A two-dimensional donor in a lens-shaped cavity and an electric field

Hard parabolas keep an electron to r + z < 3 and r − z < 8, with H = −½∇² − 1/r − 0.2z, in effective atomic units. Enclose E, the lowest level that is odd in y, in the continuum (y, z) plane.

Bounds are rounded outwards (lower ones down, upper ones up), as are the least and greatest ratios before they are added. Gaps come from the printed numbers.

The cavity runs from z = −4 to 1.5, so the free atom gives E ≥ −2/9 − 0.3.

With ξ = r + z, η = r − z and ψ = y f(ξ)g(η), r(H − ε)ψ/ψ = α(ξ) + β(η) − 1, where
  αf = −ξf″ − 1.5f′ + (−0.05ξ² − ½εξ)f,
  βg = −ηg″ − 1.5g′ + (0.05η² − ½εη)g.
For positive f and g that vanish at the wall, min α + min β ≥ 1 proves E ≥ ε, and max α + max β ≤ 1 proves E ≤ ε, since (H − ε)ψ/ψ then has one sign (Barta). Put ξ = 3t in f and η = 8t in g, with derivatives in t from now on. When a quotient's numerator and denominator are expanded in t^j(1 − t)^(n − j), it is a weighted mean of the ratios of their coefficients.

At ε = 0.2:
  αf = −(1/3)t f″ − 0.5f′ − (0.3t + 0.45t²)f, and a finite α needs f″(1) = −(3/2)f′(1),
  f = (1 − t)(13 − 4t − t²) = 13 − 17t + 3t² + t³,
  α = (8.5 − 0.4t − 4.65t² + 2.1t³ + 0.45t⁴)/(13 − 4t − t²),
  with ratios 8.5/13 ≈ 0.6538, 33.6/48 ≈ 0.7000, 45.15/65 ≈ 0.6946, 25.6/38 ≈ 0.6737, 6/8 ≈ 0.7500.
  βg = −0.125t g″ − 0.1875g′ − (0.8t − 3.2t²)g, and a finite β needs g″(1) = −(3/2)g′(1),
  g = (1 − t)(22 − 28t − 10t² + 43t³ − 31t⁴ + 8t⁵) = 22 − 50t + 18t² + 53t³ − 74t⁴ + 39t⁵ − 8t⁶,
  β = (9.375 − 19.475t + 21.3625t² + 13.4625t³ − 105.4t⁴ + 162.4t⁵ − 105.6t⁶ + 25.6t⁷)/(22 − 28t − 10t² + 43t³ − 31t⁴ + 8t⁵),
  with ratios 9.375/22 ≈ 0.4261, 46.15/126 ≈ 0.3663, 101.3875/284 ≈ 0.3570, 156.275/343 ≈ 0.4556, 100.7/251 ≈ 0.4012, 45.35/115 ≈ 0.3943, 12.4375/31 ≈ 0.4012, 1.725/4 ≈ 0.4313.
Since 0.653 + 0.356 > 1, E ≥ 0.2.

At ε = 0.4:
  αf = −(1/3)t f″ − 0.5f′ − (0.6t + 0.45t²)f,
  f = (1 − t)(7 − 3t) = 7 − 10t + 3t²,
  α = (5 − 4.2t − 1.35t² + 1.35t³)/(7 − 3t),
  with ratios 5/7 ≈ 0.714, 10.8/18 ≈ 0.600, 5.25/15 ≈ 0.350, 0.8/4 ≈ 0.200.
  βg = −0.125t g″ − 0.1875g′ − (1.6t − 3.2t²)g,
  g = (1 − t)(13 − 4t − 27t² + 37t³ − 19t⁴ + 4t⁵) = 13 − 17t − 23t² + 64t³ − 56t⁴ + 23t⁵ − 4t⁶,
  β = (3.1875 − 3.2375t − 18.4375t² + 89.9625t³ − 165.1t⁴ + 148.8t⁵ − 67.2t⁶ + 12.8t⁷)/(13 − 4t − 27t² + 37t³ − 19t⁴ + 4t⁵),
  with ratios 3.1875/13 ≈ 0.245, 19.075/87 ≈ 0.219, 29.075/222 ≈ 0.131, 60.775/297 ≈ 0.205, 57.1875/234 ≈ 0.244, 27.275/112 ≈ 0.244, 5.65/31 ≈ 0.182, 0.775/4 ≈ 0.194.
Since 0.72 + 0.25 < 1, E ≤ 0.4.

Polynomials fitted to flatten α and β do better, and are checked exactly. Numerical solutions guide the fits and each ε. The ranges are taken at ε ≈ E, and gaps are relative to the rise 0.480 above the free level. Degrees 2 and 3 gave no enclosure.
degree | range of α | range of β | lower | upper | relative gap | seconds
4 | 0.023 | 0.17 | 0.21 | 0.38 | 0.35 | 0.09
6 | 9.8e-5 | 0.0042 | 0.2562 | 0.2598 | 0.0075 | 0.1
8 | 6.4e-8 | 9.6e-4 | 0.25774 | 0.25847 | 0.0015 | 0.1
11 | 8.5e-11 | 4.7e-6 | 0.2581041 | 0.2581078 | 7.7e-6 | 0.1
15 | 3.6e-15 | 5.5e-10 | 0.25810593167 | 0.25810593209 | 8.8e-10 | 0.2
α and β approach the separation constants 0.6551 and 0.3449 (uncertified).

Varying the coefficient of z:
coefficient of z | lower | upper
0.2 | −0.18763 | −0.18762
0 | 0.08156 | 0.08157
−0.2 | 0.25810 | 0.25811
−0.4 | 0.36674 | 0.36675
E is concave in that coefficient, so at −0.2 the chords give −0.89 ≤ ⟨z⟩ ≤ −0.54.